Torsional levels of chloro(ethyl)silane

Let φ be the Cl–Si–C–C dihedral angle of chloro(ethyl)silane (SMILES CC[SiH2]Cl). In cm⁻¹, on 2π-periodic functions,

H = −(d/dφ)F(d/dφ) + V, F = 1.09 + 0.2 cos φ + 0.14 cos 2φ + 0.04 cos 3φ,
V = 411 − 22 cos φ + 40 cos 2φ + 375 cos 3φ + 4 cos 4φ − 4 cos 5φ.

V was fitted to MP2/def2-TZVP energies along a relaxed scan (rms error 3 cm⁻¹), and F to the inverse reduced moment of inertia; the rounded numbers define H. Let E₀ < E₁ < … be the levels whose states are even in φ. Bound the ground level E₀ and the spacings above it, and find what they prove about the shape of chloro(ethyl)silane. All claims are about this model, not about experiment.

Bounds, including derived ones, the tabulated min U and any figure marked "at least" or "at most", are rounded outwards (lower ones down, upper ones up). Percentages come from the printed numbers.

Between 0° and 180°, V peaks at 0° (804.0) and 121° (777.5). The well at 61° has V = 0.594 and V″ = 3551.38, so its harmonic quantum is √(2·1.07378·3551.38) = 87.332 and its harmonic ground level 44.260. The well at 180° has V = 106.000 and V″ = 3029.00, so its harmonic quantum is √(2·0.990000·3029.00) = 77.443 and its harmonic ground level 144.722.

For any S(φ), Barta's inequality with exp S gives E₀ ≥ min U, where U = V − (FS′)′ − FS′². A cosine series S makes U a polynomial in cos φ, whose minimum is checked by Sturm's theorem.

S = 14.3 cos φ − 7.4 cos 2φ gives U ≈ 204.3 + 194.2 cos φ + 103.7 cos 2φ + 170.4 cos 3φ + 110.6 cos 4φ − 7.3 cos 5φ + 3.4 cos 6φ + 2.2 cos 7φ, with the minima 24.7 at 60° and 24.6 at 151°.

S = 7.731 cos φ − 4.302 cos 2φ − 3.003 cos 3φ gives a U with the minima 43.017 at 55°, 43.020 at 68° and 108 at 180°.

S = 14.2185 cos φ − 8.4633 cos 2φ − 1.328 cos 3φ − 0.4567 cos 4φ gives a U with the minima 43.241 at 55°, 43.239 at 67° and 43.256 at 157°.

cosines in S | best min U found | distance to the upper bound 43.807266, relative to the zero-point energy 43.2 | time
1 | 0.5 | 100% | 70 ms
2 | 24.5 | 45% | 100 ms
3 | 43.01 | 1.8% | 100 ms
4 | 43.23 | 1.3% | 200 ms
6 | 43.755 | 0.12% | 400 ms
8 | 43.8010 | 0.015% | 700 ms
12 | 43.80683 | 0.0010% | 1.1 s

Excited levels need another argument. Keep cos mφ for m ≤ M. Within the omitted waves H ≥ 0.94m², and only the first 5 of them couple back, so a finite matrix bounds every level from below. That floor passes E₂ only from m ≈ √(144.2/0.94) = 12.4. The upper ends are Ritz values, and the results after this table use M = 36. Rows that would repeat the one above are left out.

M | E₀ | E₂ | time
6 | [−52, 70] | [−9, 295] | 9 ms
12 | [36.2, 45.1] | [88, 147] | 10 ms
18 | [43.778, 43.825] | [144.129, 144.191] | 10 ms
24 | [43.80718, 43.80735] | [144.174867, 144.174951] | 20 ms
30 | [43.807265, 43.807266] | [144.174911, 144.174912] | 30 ms

In this table Barta's bound with 4 cosines is passed at M = 18. The lowest harmonic level, 44.260, is too high by at least 0.45.

With E₁ in [128.7458, 128.7459], the spacing E₁ − E₀ is 84.938 to 84.939. The same truncation works in the other sector, where the bounds are subtracted before rounding. Among sin mφ, the lowest level is at most 2×10⁻⁹ above E₀. E₀ is about 733.7 below the lowest peak, at 121°.

Which levels belong to the well at 180°? A Ritz vector's residual, over the certified distance to the neighbouring levels, bounds the error in any probability (Davis–Kahan), here by 8×10⁻⁵. The weights from 121° to 180°, with its symmetric images, are:

level | energy | weight
E₀ | [43.807265, 43.807266] | ≤ 0.001
E₁ | [128.7458, 128.7459] | ≤ 0.001
E₂ | [144.174911, 144.174912] | ≥ 0.999

So E₂ is the first of these levels to lie mostly in that range, and it is below the well's rim, 777.5. That conformer of chloro(ethyl)silane is 100.36 to 100.37 cm⁻¹ above the ground level. Against the well at 61°, the minima alone would say 105.41, and the harmonic levels 100.46.

Gaps and ratios use the printed bounds unless stated. Intermediate decimals and uncertified values are each rounded from full precision.